# Selected configuration interaction with a rigorous bound on everything left out: 4 electrons in 4 orbitals of cyclopropanol with its C3–C4 bond stretched to 2.30 Å

Cyclopropanol (C₃H₆O, SMILES OC1CC1, with its heavy atoms numbered from the left), with its C3–C4 bond stretched from 1.50 to 2.30 Å. Bond lengths in Å: C2–C4 1.50. We keep 4 electrons in 4 localized RHF/6-31G orbitals, and freeze the other 28. Filled in the mean field: 1 = σ(C2–C4), 2 = sp(C3) − p(C4). Empty: 3 = σ*(C3–C4), 4 = σ*(C2–C4). The exchange integrals (pq|pq) listed below are rounded up, to keep the repulsion positive.

H = Σ h_pq E_pq + ½ Σ (pq|rs) (E_pq E_rs − δ_qr E_ps), where E_pq = a†_p↑ a_q↑ + a†_p↓ a_q↓. It is defined by these rounded integrals, in millihartree, with h_pq = h_qp and (pq|rs) = (qp|rs) = (rs|pq). Any others are zero.
h11 = −2016, h22 = −1387, h33 = −1302, h44 = −1119, h12 = 114, h13 = 49, h14 = 12, h23 = −133, h24 = 27, h34 = −1
(11|11) = 675, (11|22) = 322, (11|33) = 406, (11|44) = 608, (22|22) = 411, (22|33) = 386, (22|44) = 335, (33|33) = 452, (33|44) = 403, (44|44) = 605
(12|12) = 19, (13|13) = 24, (14|14) = 145, (23|23) = 129, (24|24) = 20, (34|34) = 29
(11|12) = −17, (11|13) = −16, (11|14) = −18, (11|23) = 102, (11|24) = −36, (11|34) = 35, (22|12) = −15, (22|13) = −11, (22|14) = 2, (22|23) = −55, (22|24) = 18, (22|34) = −9, (33|12) = −5, (33|13) = −13, (33|14) = −54, (33|23) = 28, (33|24) = 18, (33|34) = 17, (44|12) = −26, (44|13) = −18, (44|14) = 19, (44|23) = 81, (44|24) = −34, (44|34) = 35
(12|13) = 17, (12|14) = −27, (12|23) = 10, (12|24) = −3, (12|34) = −10, (13|14) = −5, (13|23) = 7, (13|24) = −11, (13|34) = −16, (14|23) = −52, (14|24) = −13, (14|34) = −14, (23|24) = −19, (23|34) = 36, (24|34) = 4

Proved bounds are rounded outwards, and the gaps between them come from the printed numbers. Means, estimates and other approximate numbers below are rounded one at a time, so a list of them can miss its exact total in the last digit, and one that shows as zero may just be small.

Let E be the lowest energy of 4 electrons with total spin 0. Diagonalizing H among a few configurations gives an upper bound, and second-order perturbation theory estimates what the others add. The aim is to turn that estimate into a lower bound, without using any matrix element between two of the others. Write n1 = E_11, T12 = E_12 + E_21 and so on.

## A cheap bound that depends only on the occupations

Let δn = n − (2, 2, 0, 0), and let X_pq be δn_p for p = q and T_pq for p < q. Let W = ½ Σ (pq|rs) X_pq X_rs, summed over p ≤ q and r ≤ s. Then H − W is a one-electron operator, which is h plus the mean field's Hartree potential, less its Hartree energy and the self-interaction ½ Σ (pr|rq) E_pq:
H − W = −4788 − 453.5 δn1 − 210.5 δn2 − 35 δn3 + 367.5 δn4 + 69 T12 + 11.5 T13 − 11 T14 − 36 T23 − 5.5 T24 + 37 T34
Completing the square on each T in W leaves a screened repulsion between the δn alone. Rounded, with its diagonal lowered until an exact Cholesky factorization shows that W − W′ is a sum of squares, it is
W′ = 243.5 δn1² + 173 δn2² + 196.5 δn3² + 224.5 δn4² + 362 δn1 δn2 + 392 δn1 δn3 + 446 δn1 δn4 + 359 δn2 δn3 + 363 δn2 δn4 + 399 δn3 δn4
Squaring a_p ± a_q and its adjoint shows that ±T_pq is at most n_p + n_q, at most 4 − n_p − n_q, and so at most 2. Bound each T in H − W by the first of these if the mean field puts fewer than two electrons in p and q, by the second if it puts more, and otherwise by 2. Then H ≥ M, where
M = −4916 − 384.5 δn1 − 141.5 δn2 − 72 δn3 + 330.5 δn4 + W′

From here on, write the occupations in a row, and measure energies from that of the mean-field determinant 2200, which is −4470. M is −446 there, so it is a poor bound by itself. But it is positive for most occupations, and only five of the 19 ways to occupy the orbitals with this spin have M ≤ 0:
2200: −446, 2110: −366, 2020: −265, 1210: −85.5, 1120: −1.5

## Completing the square on the coupling

Let P project on some chosen occupations, with all their spin couplings, and Q on the rest. Take an energy L below the M of all the rest, and let D = Q (M − L) Q and C = Q H P. Then
H − L = (D + C)† D⁻¹ (D + C) + Q (H − M) Q + [P (H − L) P − C† D⁻¹ C].
The first two terms are nonnegative, so E ≥ L whenever the small matrix in brackets is. That matrix is second-order perturbation theory, with M in its denominators in place of the true energies. In each round below, the matrix in brackets was checked to be positive in exact arithmetic, and the upper bound, which is the lowest eigenvalue of PHP rounded up, was checked too. We stop if the two bounds differ by less than 1 millihartree plus 12% of the upper bound's size. Start with P as the occupations just listed.

## Round 1

P has five states. The upper bound is −33.2, and the highest L that works is −82.8. The lowest eigenvector x of the matrix in brackets has its main weights of about 0.91 on 2200 and 0.08 on 2020.
For the main occupations outside P, the table shows the length v of the part of Hx that has them, the mean energy H̄ of that part, and how much it lowers the energy of x in perturbation theory and in the bound. The table has up to ten of them, those for which its last column is largest.

| occupations | v | H̄ | M | v²/(H̄ − L) | v²/(M − L) |
| --- | --- | --- | --- | --- | --- |
| 2101 | 9.3 | 658 | 60.5 | 0.1 | 0.6 |
| 2011 | 59.8 | 983 | 163.5 | 3.4 | 14.5 |
| 2002 | 11.4 | 1622 | 636 | 0.1 | 0.2 |
| 1201 | 8.9 | 1000 | 291 | 0.1 | 0.2 |
| 1111 | 80.1 | 1266 | 377 | 4.8 | 14.0 |
| 1102 | 21.0 | 1496 | 799.5 | 0.3 | 0.5 |
| 1021 | 28.6 | 1501 | 484 | 0.5 | 1.4 |
| 0220 | 25.5 | 1241 | 371 | 0.5 | 1.4 |
| 0202 | 139.2 | 1774 | 1072 | 10.4 | 16.8 |
| 0022 | 41.6 | 2239 | 1277 | 0.7 | 1.3 |

Summed over everything outside P, with unrounded values, the energy of x is lowered by about 20.9 in perturbation theory and by 51.0 in the bound.
In the table, the difference is largest for 2011, 1111 and 0202, so move those into P.

## Round 2

P has nine states. The upper bound is −51.9, and the highest L that works is −59.1. The lowest eigenvector x of the matrix in brackets has its main weights of about 0.91 on 2200 and 0.07 on 2020.

Summed over everything outside P, with unrounded values, the energy of x is lowered by about 3.3 in perturbation theory and by 7.6 in the bound.
The two bounds are now close, so stop here.

## Result

So −4529.1 ≤ E ≤ −4521.9 is proved for this Hamiltonian. The window is 7.2 millihartree wide, against the 51.9 by which the upper bound lies below the mean-field determinant. Diagonalizing in floating point gives E ≈ −4524.9, which isn't part of the proof.

# The same method for 5 electrons in 4 orbitals of the methylperoxyl radical with its C–O2–O3 angle at 85°

The methylperoxyl radical (CH₃O₂, SMILES CO[O], with its heavy atoms numbered from the left), with its C–O2–O3 angle set to 85°. Bond lengths in Å: C–O2 1.41; O2–O3 1.30. We keep 5 electrons in 4 localized ROHF/6-31G* orbitals of the doublet, and freeze the other 20. Filled in the mean field: 1 = σ(C–O2), 2 = π(O2–O3). Half filled: 3 = p(O3). Empty: 4 = σ*(C–O2). The exchange integrals (pq|pq) listed below are rounded up, to keep the repulsion positive.

H = Σ h_pq E_pq + ½ Σ (pq|rs) (E_pq E_rs − δ_qr E_ps), where E_pq = a†_p↑ a_q↑ + a†_p↓ a_q↓. It is defined by these rounded integrals, in millihartree, with h_pq = h_qp and (pq|rs) = (qp|rs) = (rs|pq). Any others are zero.
h11 = −3409, h22 = −2936, h33 = −2160, h44 = −2040, h14 = 430, h23 = 181
(11|11) = 848, (11|22) = 625, (11|33) = 386, (11|44) = 681, (22|22) = 701, (22|33) = 455, (22|44) = 509, (33|33) = 734, (33|44) = 343, (44|44) = 644
(12|12) = 51, (13|13) = 9, (14|14) = 172, (23|23) = 93, (24|24) = 20, (34|34) = 4
(11|14) = −106, (11|23) = −104, (22|14) = −153, (22|23) = −103, (33|14) = −46, (33|23) = 111, (44|14) = −10, (44|23) = −72
(12|13) = −20, (12|24) = −25, (12|34) = 10, (13|24) = 10, (13|34) = −4, (14|23) = 49, (24|34) = −8

Let E be the lowest energy of 5 electrons with total spin 1/2.

## A cheap bound that depends only on the occupations

Let δn = n − (2, 2, 1, 0), and let X_pq be δn_p for p = q and T_pq for p < q. Let W = ½ Σ (pq|rs) X_pq X_rs, summed over p ≤ q and r ≤ s. Then H − W is a one-electron operator, which is h plus the mean field's Hartree potential, less its Hartree energy and the self-interaction ½ Σ (pr|rq) E_pq:
H − W = −9568 − 617 δn1 − 261.5 δn2 − 164 δn3 + 263 δn4 − 61.5 T14 − 112 T23
Completing the square on each T in W leaves a screened repulsion between the δn alone. Rounded, with its diagonal lowered until an exact Cholesky factorization shows that W − W′ is a sum of squares, it is
W′ = 356.5 δn1² + 259.5 δn2² + 263 δn3² + 291 δn4² + 475 δn1 δn2 + 474 δn1 δn3 + 610 δn1 δn4 + 507 δn2 δn3 + 448 δn2 δn4 + 449 δn3 δn4
Squaring a_p ± a_q and its adjoint shows that ±T_pq is at most n_p + n_q, at most 4 − n_p − n_q, and so at most 2. Bound each T in H − W by the first of these if the mean field puts fewer than two electrons in p and q, by the second if it puts more, and otherwise by 2. Then H ≥ M, where
M = −9803 − 617 δn1 − 149.5 δn2 − 52 δn3 + 263 δn4 + W′

From here on, write the occupations in a row, and measure energies from that of the mean-field determinant 2210, which is −9323. M is −480 there, so it is a poor bound by itself. But it is positive for most occupations, and only three of the 16 ways to occupy the orbitals with this spin have M ≤ 0:
2210: −480, 2201: −60, 2120: −367

## Completing the square on the coupling

In each round below, the matrix in brackets was checked to be positive in exact arithmetic, and the upper bound, which is the lowest eigenvalue of PHP rounded up, was checked too. Start with P as the occupations just listed.

## Round 1

P has three states. The upper bound is 0.0, and the highest L that works is −51.6. The lowest eigenvector x of the matrix in brackets has its main weights of about 1.00 on 2201.
So L is now limited by a state that is unlike the mean field. What lowers it most is its coupling to 2111, whose M is 86.6 above L.

| occupations | v | H̄ | M | v²/(H̄ − L) | v²/(M − L) |
| --- | --- | --- | --- | --- | --- |
| 2111 | 251.9 | 756 | 35 | 78.6 | 732.7 |
| 2021 | 93.0 | 1125 | 161 | 7.4 | 40.7 |
| 1220 | 4.0 | 753 | 230.5 | 0.0 | 0.1 |
| 1202 | 33.0 | 1692 | 854.5 | 0.6 | 1.2 |
| 1112 | 63.4 | 1790 | 951.5 | 2.2 | 4.0 |
| 0221 | 9.0 | 1840 | 1226 | 0.0 | 0.1 |

Summed over everything outside P, with unrounded values, the energy of x is lowered by about 88.8 in perturbation theory and by 778.9 in the bound.
In the table, the difference is largest for 2111, so move that into P.

## Round 2

P has five states. The upper bound is 0.0, and the highest L that works is −28.5. The lowest eigenvector x of the matrix in brackets has its main weights of about 1.00 on 2210.

| occupations | v | H̄ | M | v²/(H̄ − L) | v²/(M − L) |
| --- | --- | --- | --- | --- | --- |
| 2102 | 7.8 | 1558 | 647 | 0.0 | 0.1 |
| 2012 | 19.7 | 1582 | 755 | 0.2 | 0.5 |
| 1211 | 5.5 | 817 | 437.5 | 0.0 | 0.1 |
| 1121 | 69.0 | 1565 | 552.5 | 3.0 | 8.2 |
| 0212 | 171.9 | 2051 | 1430 | 14.2 | 20.3 |
| 0122 | 7.0 | 2544 | 1547 | 0.0 | 0.0 |

Summed over everything outside P, with unrounded values, the energy of x is lowered by about 17.5 in perturbation theory and by 29.1 in the bound.
In the table, the difference is largest for 1121 and 0212, so move those into P.

## Round 3

P has eight states. The upper bound is −16.5, and the highest L that works is −17.5. The lowest eigenvector x of the matrix in brackets has its main weights of about 0.99 on 2210.

Summed over everything outside P, with unrounded values, the energy of x is lowered by about 0.5 in perturbation theory and by 1.0 in the bound.
The two bounds are now close, so stop here.

## Result

So −9340.5 ≤ E ≤ −9339.5 is proved for this Hamiltonian. The window is 1.0 millihartree wide, against the 16.5 by which the upper bound lies below the mean-field determinant. Diagonalizing in floating point gives E ≈ −9340.0, which isn't part of the proof.

# The same method for 5 electrons in 4 orbitals of the methylperoxyl radical with its C–O2–O3 angle at 125°

The methylperoxyl radical (CH₃O₂, SMILES CO[O], with its heavy atoms numbered from the left), with its C–O2–O3 angle set to 125°. Bond lengths in Å: C–O2 1.41; O2–O3 1.30. We keep 5 electrons in 4 localized ROHF/6-31G* orbitals of the doublet, and freeze the other 20. Filled in the mean field: 1 = σ(C–O2), 2 = π(O2–O3). Half filled: 3 = π*(O2–O3). Empty: 4 = σ*(C–O2). The exchange integrals (pq|pq) listed below are rounded up, to keep the repulsion positive.

H = Σ h_pq E_pq + ½ Σ (pq|rs) (E_pq E_rs − δ_qr E_ps), where E_pq = a†_p↑ a_q↑ + a†_p↓ a_q↓. It is defined by these rounded integrals, in units of 5 millihartree, with h_pq = h_qp and (pq|rs) = (qp|rs) = (rs|pq). Any others are zero.
h11 = −690, h22 = −578, h33 = −420, h44 = −399, h14 = 95, h23 = −43
(11|11) = 172, (11|22) = 124, (11|33) = 74, (11|44) = 137, (22|22) = 137, (22|33) = 93, (22|44) = 100, (33|33) = 144, (33|44) = 64, (44|44) = 130
(12|12) = 12, (13|13) = 3, (14|14) = 34, (23|23) = 21, (24|24) = 5, (34|34) = 1
(11|14) = −25, (11|23) = 25, (22|14) = −31, (22|23) = 21, (33|14) = −13, (33|23) = −22, (44|14) = −5, (44|23) = 19
(12|13) = 5, (12|24) = −6, (12|34) = −3, (13|24) = −2, (13|34) = −1, (14|23) = −9, (24|34) = 2

Let E be the lowest energy of 5 electrons with total spin 1/2.

## A cheap bound that depends only on the occupations

Let δn = n − (2, 2, 1, 0), and let X_pq be δn_p for p = q and T_pq for p < q. Let W = ½ Σ (pq|rs) X_pq X_rs, summed over p ≤ q and r ≤ s. Then H − W is a one-electron operator, which is h plus the mean field's Hartree potential, less its Hartree energy and the self-interaction ½ Σ (pr|rq) E_pq:
H − W = −1916.5 − 134.5 δn1 − 50.5 δn2 − 26.5 δn3 + 54 δn4 − 11.5 T14 + 24 T23
Completing the square on each T in W leaves a screened repulsion between the δn alone. Rounded, with its diagonal lowered until an exact Cholesky factorization shows that W − W′ is a sum of squares, it is
W′ = 67 δn1² + 49.5 δn2² + 51.5 δn3² + 55.5 δn4² + 89 δn1 δn2 + 90 δn1 δn3 + 116 δn1 δn4 + 99 δn2 δn3 + 83 δn2 δn4 + 86 δn3 δn4
Squaring a_p ± a_q and its adjoint shows that ±T_pq is at most n_p + n_q, at most 4 − n_p − n_q, and so at most 2. Bound each T in H − W by the first of these if the mean field puts fewer than two electrons in p and q, by the second if it puts more, and otherwise by 2. Then H ≥ M, where
M = −1963.5 − 134.5 δn1 − 26.5 δn2 − 2.5 δn3 + 54 δn4 + W′

From here on, write the occupations in a row, and measure energies from that of the mean-field determinant 2210, which is −1865. M is −98.5 there, so it is a poor bound by itself. But it is positive for most occupations, and only three of the 16 ways to occupy the orbitals with this spin have M ≤ 0:
2210: −98.5, 2201: −21, 2120: −72.5

## Completing the square on the coupling

In each round below, the matrix in brackets was checked to be positive in exact arithmetic, and the upper bound, which is the lowest eigenvalue of PHP rounded up, was checked too. Start with P as the occupations just listed.

## Round 1

P has three states. The upper bound is −0.01, and the highest L that works is −17.86. The lowest eigenvector x of the matrix in brackets has its main weights of about 1.00 on 2201.
So L is now limited by a state that is unlike the mean field. What lowers it most is its coupling to 2111, whose M is 21.86 above L.

| occupations | v | H̄ | M | v²/(H̄ − L) | v²/(M − L) |
| --- | --- | --- | --- | --- | --- |
| 2111 | 58.03 | 155.6 | 4 | 19.41 | 154.05 |
| 2021 | 21.00 | 219.0 | 33 | 1.86 | 8.67 |
| 1220 | 1.00 | 171.0 | 62 | 0.01 | 0.01 |
| 1202 | 9.00 | 354.0 | 173 | 0.22 | 0.42 |
| 1112 | 11.58 | 377.5 | 200 | 0.34 | 0.62 |
| 0221 | 3.00 | 403.0 | 271 | 0.02 | 0.03 |

Summed over everything outside P, with unrounded values, the energy of x is lowered by about 21.86 in perturbation theory and by 163.83 in the bound.
In the table, the difference is largest for 2111, so move that into P.

## Round 2

P has five states. The upper bound is −0.01, and the highest L that works is −5.19. The lowest eigenvector x of the matrix in brackets has its main weights of about 1.00 on 2210.

| occupations | v | H̄ | M | v²/(H̄ − L) | v²/(M − L) |
| --- | --- | --- | --- | --- | --- |
| 2102 | 1.95 | 322.0 | 122.5 | 0.01 | 0.03 |
| 2012 | 4.90 | 321.0 | 150.5 | 0.07 | 0.15 |
| 1211 | 2.99 | 227.3 | 96.5 | 0.04 | 0.09 |
| 1121 | 12.79 | 325.6 | 124.5 | 0.49 | 1.26 |
| 0212 | 33.96 | 440.0 | 304.5 | 2.59 | 3.72 |
| 0122 | 1.67 | 537.0 | 334.5 | 0.01 | 0.01 |

Summed over everything outside P, with unrounded values, the energy of x is lowered by about 3.21 in perturbation theory and by 5.27 in the bound.
In the table, the difference is largest for 1121 and 0212, so move those into P.

## Round 3

P has eight states. The upper bound is −3.01, and the highest L that works is −3.17. The lowest eigenvector x of the matrix in brackets has its main weights of about 0.99 on 2210.

Summed over everything outside P, with unrounded values, the energy of x is lowered by about 0.07 in perturbation theory and by 0.16 in the bound.
The two bounds are now close, so stop here.

## Result

So −1868.17 ≤ E ≤ −1868.01 is proved for this Hamiltonian. The window is 0.16 wide (about 0.80 millihartree), against the 3.01 by which the upper bound lies below the mean-field determinant. Diagonalizing in floating point gives E ≈ −1868.09, which isn't part of the proof.